Projector identities for a valence-bond solid on a graph of five sites and five bonds

H is a sum over bonds i–j of polynomials in x = Sᵢ·Sⱼ (ħ = 1). Enclose its lowest eigenvalue E₀ for
  (a) spins 1/2, 2, 1/2, 1, 1, with 2x on 1–2, 2–3; x² + 4x on 2–4, 2–5; x² + 5x on 4–5
  (b) spins 1/2, 2, 1/2, 1, 1, with 2x on 1–2, 2–3; x² + 5x on 2–4, 2–5; x² + 4x on 4–5
  (c) spins 1/2, 2, 1/2, 1, 1, with 2x on 1–2, 2–3; x² + 5x on 2–4, 2–5; x² + 2x on 4–5
  (d) spins 1/2, 2, 1/2, 1, 1, with 2x on 1–2, 2–3; x² + 4x on 2–4, 2–5; x² + 2x on 4–5

(a) On a bond of total spin S, x = [S(S+1) − sᵢ(sᵢ+1) − sⱼ(sⱼ+1)]/2, which gives each term's whole spectrum:
bonds | S | x | term
1–2, 2–3 | 3/2, 5/2 | −3/2, 1 | −3, 2
2–4, 2–5 | 1, 2, 3 | −3, −1, 2 | −3, −3, 12
4–5 | 0, 1, 2 | −2, −1, 1 | −6, −4, 6
The least values give E₀ ≥ 2·(−3) + 2·(−3) − 6 = −18.

Following Affleck, Kennedy, Lieb and Tasaki, split each spin s into 2s spins ½, put m singlets on each bond, and symmetrize each site. A bond then has S ≤ sᵢ + sⱼ − m. Expanding this state in coherent states shows that its ⟨x⟩ is (sᵢ + 1)(sⱼ + 1) times the mean of Ωᵢ·Ωⱼ for unit vectors with the weight Π(1 − Ωᵢ·Ωⱼ)ᵐ. On a bond in no loop, that mean is −m/(m + 2). On a loop of L single bonds it is (u + uᴸ⁻¹)/(1 + 3uᴸ), with u = −1/3. In the valence-bond state,
  1–2, 2–3: m = 1 and S ≤ 3/2, so x = −3/2 and the term is −3
  2–4, 2–5: m = 1 and S ≤ 2, so (x + 3)(x + 1) = x² + 4x + 3 vanishes and the term is −3
  4–5: m = 1 and S ≤ 1, so (x + 2)(x + 1) = x² + 3x + 2 vanishes and the term is −2 + 2x, with ⟨x⟩ = 2·2·(−1/4) = −1
This gives ⟨H⟩ = 2·(−3) + 2·(−3) − 4 = −16.

Hence −18 ≤ E₀ ≤ −16, a gap of 33% of the combined range of the leftover multiples of x (6). Numerically (uncertified) E₀ ≈ −16.0000, so the lower bound has all of the slack.

(b) The spectra are
bonds | S | x | term
1–2, 2–3 | 3/2, 5/2 | −3/2, 1 | −3, 2
2–4, 2–5 | 1, 2, 3 | −3, −1, 2 | −6, −4, 14
4–5 | 0, 1, 2 | −2, −1, 1 | −4, −3, 5
The least values give E₀ ≥ 2·(−3) + 2·(−6) − 4 = −22.

In the valence-bond state,
  1–2, 2–3: m = 1 and S ≤ 3/2, so x = −3/2 and the term is −3
  2–4, 2–5: m = 1 and S ≤ 2, so (x + 3)(x + 1) = x² + 4x + 3 vanishes and the term is −3 + x, with ⟨x⟩ = 2·3·(−1/4) = −3/2
  4–5: m = 1 and S ≤ 1, so (x + 2)(x + 1) = x² + 3x + 2 vanishes and the term is −2 + x, with ⟨x⟩ = 2·2·(−1/4) = −1
This gives ⟨H⟩ = 2·(−3) + 2·(−9/2) − 3 = −18.

Hence −22 ≤ E₀ ≤ −18, a gap of 31% of the combined range of the leftover multiples of x (13). Numerically E₀ ≈ −18.0000, so the lower bound has all of the slack.

(c) The spectra are
bonds | S | x | term
1–2, 2–3 | 3/2, 5/2 | −3/2, 1 | −3, 2
2–4, 2–5 | 1, 2, 3 | −3, −1, 2 | −6, −4, 14
4–5 | 0, 1, 2 | −2, −1, 1 | 0, −1, 3
The least values give E₀ ≥ 2·(−3) + 2·(−6) − 1 = −19.

In the valence-bond state,
  1–2, 2–3: m = 1 and S ≤ 3/2, so x = −3/2 and the term is −3
  2–4, 2–5: m = 1 and S ≤ 2, so (x + 3)(x + 1) = x² + 4x + 3 vanishes and the term is −3 + x, with ⟨x⟩ = 2·3·(−1/4) = −3/2
  4–5: m = 1 and S ≤ 1, so (x + 2)(x + 1) = x² + 3x + 2 vanishes and the term is −2 − x, with ⟨x⟩ = 2·2·(−1/4) = −1
This gives ⟨H⟩ = 2·(−3) + 2·(−9/2) − 1 = −16.

Hence −19 ≤ E₀ ≤ −16, a gap of 23% of the combined range of the leftover multiples of x (13). Numerically E₀ ≈ −16.0000, so the lower bound has all of the slack.

(d) The spectra are
bonds | S | x | term
1–2, 2–3 | 3/2, 5/2 | −3/2, 1 | −3, 2
2–4, 2–5 | 1, 2, 3 | −3, −1, 2 | −3, −3, 12
4–5 | 0, 1, 2 | −2, −1, 1 | 0, −1, 3
The least values give E₀ ≥ 2·(−3) + 2·(−3) − 1 = −13.

In the valence-bond state,
  1–2, 2–3: m = 1 and S ≤ 3/2, so x = −3/2 and the term is −3
  2–4, 2–5: m = 1 and S ≤ 2, so (x + 3)(x + 1) = x² + 4x + 3 vanishes and the term is −3
  4–5: m = 1 and S ≤ 1, so (x + 2)(x + 1) = x² + 3x + 2 vanishes and the term is −2 − x, with ⟨x⟩ = 2·2·(−1/4) = −1
This gives ⟨H⟩ = 2·(−3) + 2·(−3) − 1 = −13. The bounds meet, so E₀ = −13.